Two-electron density-matrix bounds for 2H-1,2,3-triazole (C₂H₃N₃), (12e, 11o)

The model geometry is planar C2v, with these bond lengths in Å: C1–C2 1.40; C1–N3, C2–N1 1.32; N1–N2, N2–N3 1.31; C1–H1, C2–H2 1.07; N2–H3 1.01. Angles: N3–N2–N1 115°, H2–C2–N1 122°. H is the Coulomb Hamiltonian of 12 electrons in the 11 natural orbitals of a ¹A₁ CASSCF/cc-pVDZ solution, with 12 inner orbitals (7 a₁, 5 b₂) kept full. This finite model is defined by its integrals in double precision, and its lower bounds say nothing about the continuum.

Orbitals (C2v labels; main atomic weights):
1 (b₁): π(N–N); N2 2p 72%, N1/N3 2p 27%
2 (a₁): σ(C1–C2); C 2p 41%, C 2s 34%
3 (b₂): σ(C–N); N1/N3 2p 54%, C 2p 26%
4 (a₁): σ(C–C, C–N); C 2p 63%, N1/N3 2p 32%
5 (b₁): π(C1–C2); C 2p 81%, N1/N3 2p 12%
6 (a₂): π(C–N); N1/N3 2p 76%, C 2p 23%
7 (b₁): π*(C–N, N–N); N1/N3 2p 60%, N2 2p 21%
8 (a₂): π*(C–C, C–N); C 2p 76%, N1/N3 2p 23%
9 (a₁): σ*(C–N); C 2p 34%, N1/N3 2p 30%, C 2s 17%
10 (b₂): σ*(C–C, C–N); C 2s 53%, C 2p 20%
11 (b₂): σ*(C1–C2); C 2p 73%, N1/N3 2s 9%

The determinant Φ with occupations |22222200000⟩ lies at −240.7977 hartree. E is H's lowest singlet eigenvalue, in millihartree (mEh) from there, and −E will be called the correlation energy. How closely does each positivity condition bound E, and what does it forbid?

Energy bounds are rounded outwards (lower ones down, upper ones up). The gaps and percentages that follow come from the printed numbers, and are rounded down where marked ≥.

⟨H⟩ is linear in the one- and two-electron density matrices (the moments), so its minimum under conditions that every state obeys is a lower bound, here certified in interval arithmetic. The minimizing moments are called the optimum. With annihilators a, occupations n = a†a and their total N, ⟨B†B⟩ ≥ 0 for any linear combination B of monomials aa (D), a†a† (Q) or a†a (G). For aaa (T1) or a†aa (T2), the three-electron terms cancel in ⟨B†B + BB†⟩ ≥ 0. The moments are spin-invariant, and obey the sum rules ⟨X(N − 12)⟩ = ⟨XS_z⟩ = 0 for X = 1 or a†a. So the 12 electrons form 21 singlet and 45 triplet pairs, and the 10 holes 15 and 30. The 1,027 distinct moments fill blocks of these sizes.
operators | A₁ | A₂ | B₁ | B₂
D, Q, spin 0 | 21 | 15 | 15 | 15
D, Q, spin 1 | 10 | 15 | 15 | 15
G, spin 0 | 31 | 30 | 30 | 30
G, spin 1 | 31 | 30 | 30 | 30
T1, spin 1/2 | 110 | 110 | 110 | 110
T1, spin 3/2 | 40 | 45 | 40 | 40
T2, spin 1/2 | 333 | 332 | 333 | 333
T2, spin 3/2 | 150 | 155 | 150 | 150

H couples Φ by V = 111 mEh to a function with occupations |22222020000⟩ that lies Δ = 694 above it, so those two alone reach about Δ/2 − √(V² + Δ²/4) = −17. Full CI (15,396 ¹A₁ functions) gives a state Ψ with the leading weights |22222200000⟩ 0.905, |22222020000⟩ 0.018, |22221111000⟩ 0.014, |22220202000⟩ 0.0066, |22211201001⟩ 0.0039, |22122110100⟩ 0.0039 and occupations 1.987, 1.986, 1.979, 1.976, 1.952, 1.924, 0.082, 0.054, 0.023, 0.020, 0.017. Ψ proves E ≤ −152.133 and is numerically exact, so a lower bound's gap to that is its own slack. Among cheaper upper bounds, CISD (136 functions) gives −141.4, CISDT (884 functions) gives −143.0 and CISDTQ (3,448 functions) gives −151.81.

In the ladder, Pauli caps each spin orbital at one electron. An eigenvalue is the least value of a condition's mean square over B with coefficients of norm 1, and the last column has those below −10⁻⁵ of the next two conditions, at each optimum.
conditions | E ≥ | gap | gap over −E | seconds | eigenvalues
D | −11700 | 11547.867 | 7591% | 0.7 | Q −5.0, G −30
D+Pauli | −8047 | 7894.867 | 5189% | 0.7 | Q −1.0, G −9.3
DQ | −2407 | 2254.867 | 1482% | 1 | G −4.0, T1 −0.50
DG | −191.1 | 38.967 | 26% | 1 | Q −0.053, T1 −0.052
DQG | −177.0 | 24.867 | 16% | 1.2 | T1 −0.0082, T2 −0.014
DQG+T1 | −162.91 | 10.777 | 7.1% | 3.3 | T2 −0.0067
DQG+T2 | −153.307 | 1.174 | 0.77% | 27 | T1 −0.00011
DQG+T1+T2 | −153.302 | 1.169 | 0.77% | 29 | –

D alone lets orbital 3 [σ(C–N)] hold 5.96 electrons, and Pauli closes 32% of the D gap.

The D+Pauli optimum violates Q, for example on orbitals 2 [σ(C1–C2)] and 4 [σ(C–C, C–N)]. For B = a†₂↑a†₄↑, B†B = (1−n₂↑)(1−n₄↑) = 1 − n₂↑ − n₄↑ + n₂↑n₄↑ has the rounded mean 0.000 in Ψ, but −0.999 in that optimum. In all, Q closes 71% of the D+Pauli gap. Imposing this inequality alone gives E ≥ −7908, or 2.5% of the gain from Q. All of Q on these 2 orbitals gives E ≥ −7513, or 9.5% of that gain.

The DQ optimum violates G, for example on orbitals 4 [σ(C–C, C–N)] and 7 [π*(C–N, N–N)]. For B = a†₇↑a₄↑, B†B = n₄↑(1−n₇↑) = n₄↑ − n₄↑n₇↑ has the mean 0.948 in Ψ, but −0.992 in that optimum. In all, G closes 99% of the DQ gap. Imposing this inequality alone gives E ≥ −2402, or 0.2% of the gain from G. All of G on these 2 orbitals gives E ≥ −2401, or 0.3% of that gain.

The DG optimum violates Q, for example on orbitals 1 [π(N–N)] and 7 [π*(C–N, N–N)]. For B = a†₁↑a†₇↓, B†B = (1−n₁↑)(1−n₇↓) = 1 − n₁↑ − n₇↓ + n₁↑n₇↓ has the mean 0.001 in Ψ, but −0.007 in that optimum. In all, Q closes 36% of the DG gap. Imposing this inequality alone gives E ≥ −190.3, or 5.7% of the gain from Q. All of Q on these 2 orbitals gives E ≥ −187.9, or 23% of that gain.

The DQG optimum violates T1, for example on orbitals 5 [π(C1–C2)], 6 [π(C–N)] and 8 [π*(C–C, C–N)]. Take B₁ = a₈↑a₆↓a₆↑ and B₂ = a₈↑a₅↓a₅↑ (braces are anticommutators).
rounded mean of | Ψ | DQG
{B₁†, B₁} = n₆↑n₆↓n₈↑ + (1−n₆↑)(1−n₆↓)(1−n₈↑) = 1 − n₆↑ − n₆↓ − n₈↑ + n₆↑n₆↓ + n₆↑n₈↑ + n₆↓n₈↑ | 0.0308 | 0.0296
{B₂†, B₂} = n₅↑n₅↓n₈↑ + (1−n₅↑)(1−n₅↓)(1−n₈↑) | 0.0101 | 0.0034
{B₁†, B₂} = [n₈↑ + (1−n₈↑)]a†₆↑a†₆↓a₅↓a₅↑ = a†₆↑a†₆↓a₅↓a₅↑ | 0.0102 | 0.0128
In the last column the cross term's size exceeds the Cauchy–Schwarz limit √(0.0296×0.0034) = 0.0100. For B = B₁ − 2B₂, ⟨B†B + BB†⟩ = 0.0296 + 4×0.0034 − 4×0.0128 = −0.0080, against 0.0304 in Ψ. In all, T1 closes 57% of the DQG gap. Imposing this 2×2 block alone gains next to nothing. All of T1 on these 3 orbitals gains next to nothing.

The DQG optimum violates T2, for example on orbitals 5 [π(C1–C2)], 6 [π(C–N)] and 7 [π*(C–N, N–N)]. Take B₁ = a†₆↓a₇↑a₅↑ and B₂ = a†₅↓a₇↑a₆↑.
rounded mean of | Ψ | DQG
{B₁†, B₁} = n₅↑(1−n₆↓)n₇↑ + (1−n₅↑)n₆↓(1−n₇↑) = n₆↓ − n₅↑n₆↓ + n₅↑n₇↑ − n₆↓n₇↑ | 0.0312 | 0.0290
{B₂†, B₂} = (1−n₅↓)n₆↑n₇↑ + n₅↓(1−n₆↑)(1−n₇↑) | 0.0085 | 0.0022
{B₁†, B₂} = −[n₇↑ + (1−n₇↑)]a†₅↑a†₅↓a₆↓a₆↑ = −a†₅↑a†₅↓a₆↓a₆↑ | −0.0102 | −0.0128
In the last column the cross term's size exceeds the Cauchy–Schwarz limit √(0.0290×0.0022) = 0.0080. For B = B₁ + 2B₂, ⟨B†B + BB†⟩ = 0.0290 + 4×0.0022 − 4×0.0128 = −0.0134, against 0.0244 in Ψ. In all, T2 closes 95% of the DQG gap. Imposing this 2×2 block alone gains next to nothing. All of T2 on these 3 orbitals gains next to nothing.

The DQG+T1 optimum violates T2, for example on orbitals 1 [π(N–N)], 6 [π(C–N)] and 8 [π*(C–C, C–N)]. Take B₁ = a†₆↓a₈↑a₆↑ and B₂ = a†₁↓a₈↑a₁↑.
rounded mean of | Ψ | DQG+T1
{B₁†, B₁} = n₆↑(1−n₆↓)n₈↑ + (1−n₆↑)n₆↓(1−n₈↑) = n₆↓ − n₆↑n₆↓ + n₆↑n₈↑ − n₆↓n₈↑ | 0.00794 | 0.00557
{B₂†, B₂} = n₁↑(1−n₁↓)n₈↑ + (1−n₁↑)n₁↓(1−n₈↑) | 0.00094 | 0.00000
{B₁†, B₂} = [n₈↑ + (1−n₈↑)]a†₁↓a†₆↑a₆↓a₁↑ = a†₁↓a†₆↑a₆↓a₁↑ | −0.00102 | −0.00138
In the last column B₂ has a mean square of about zero, which by Cauchy–Schwarz leaves no room for such a cross term. For B = B₁ + 3B₂, ⟨B†B + BB†⟩ = 0.00557 + 9×0.00000 − 6×0.00138 = −0.00271, against 0.01028 in Ψ. In all, T2 closes 89% of the DQG+T1 gap. Imposing this 2×2 block alone gains next to nothing. All of T2 on these 3 orbitals gains next to nothing.

The optima's moments, here and above, are uncertified. In this selection, n with no arrow counts both spins, and S is an orbital's spin.
rounded mean of | Ψ | DQG+T1+T2 | DQG+T1 | DQG | DQ
n₁ | 1.987 | 1.986 | 1.984 | 1.982 | 1.943
n₂ | 1.986 | 1.986 | 1.985 | 1.981 | 1.001
n₃ | 1.979 | 1.979 | 1.976 | 1.974 | 1.000
n₄ | 1.976 | 1.975 | 1.970 | 1.973 | 1.000
n₅ | 1.952 | 1.951 | 1.947 | 1.939 | 1.007
n₆ | 1.924 | 1.923 | 1.920 | 1.914 | 1.000
n₇ | 0.082 | 0.084 | 0.093 | 0.100 | 1.050
n₈ | 0.054 | 0.056 | 0.059 | 0.065 | 1.000
n₉ | 0.023 | 0.023 | 0.026 | 0.027 | 1.000
n₁₀ | 0.020 | 0.021 | 0.022 | 0.023 | 1.000
n₁₁ | 0.017 | 0.017 | 0.018 | 0.023 | 1.000
a†₇↑a†₇↓a₆↓a₆↑ | −0.135 | −0.135 | −0.142 | −0.150 | 0.009
a†₈↑a†₈↓a₅↓a₅↑ | −0.083 | −0.083 | −0.092 | −0.100 | 0.008
a†₇↑a†₇↓a₁↓a₁↑ | −0.060 | −0.060 | −0.065 | −0.068 | 0.000
S₅·S₇ | −0.011 | −0.012 | −0.013 | −0.017 | −0.010
S₆·S₈ | −0.011 | −0.011 | −0.011 | −0.012 | −0.003

So −153.302 ≤ E ≤ −152.133. CISD provably holds at least 141.4/177.0 ≥ 79.8% of the correlation energy by DQG, and 141.4/153.302 ≥ 92.2% by DQG+T1+T2.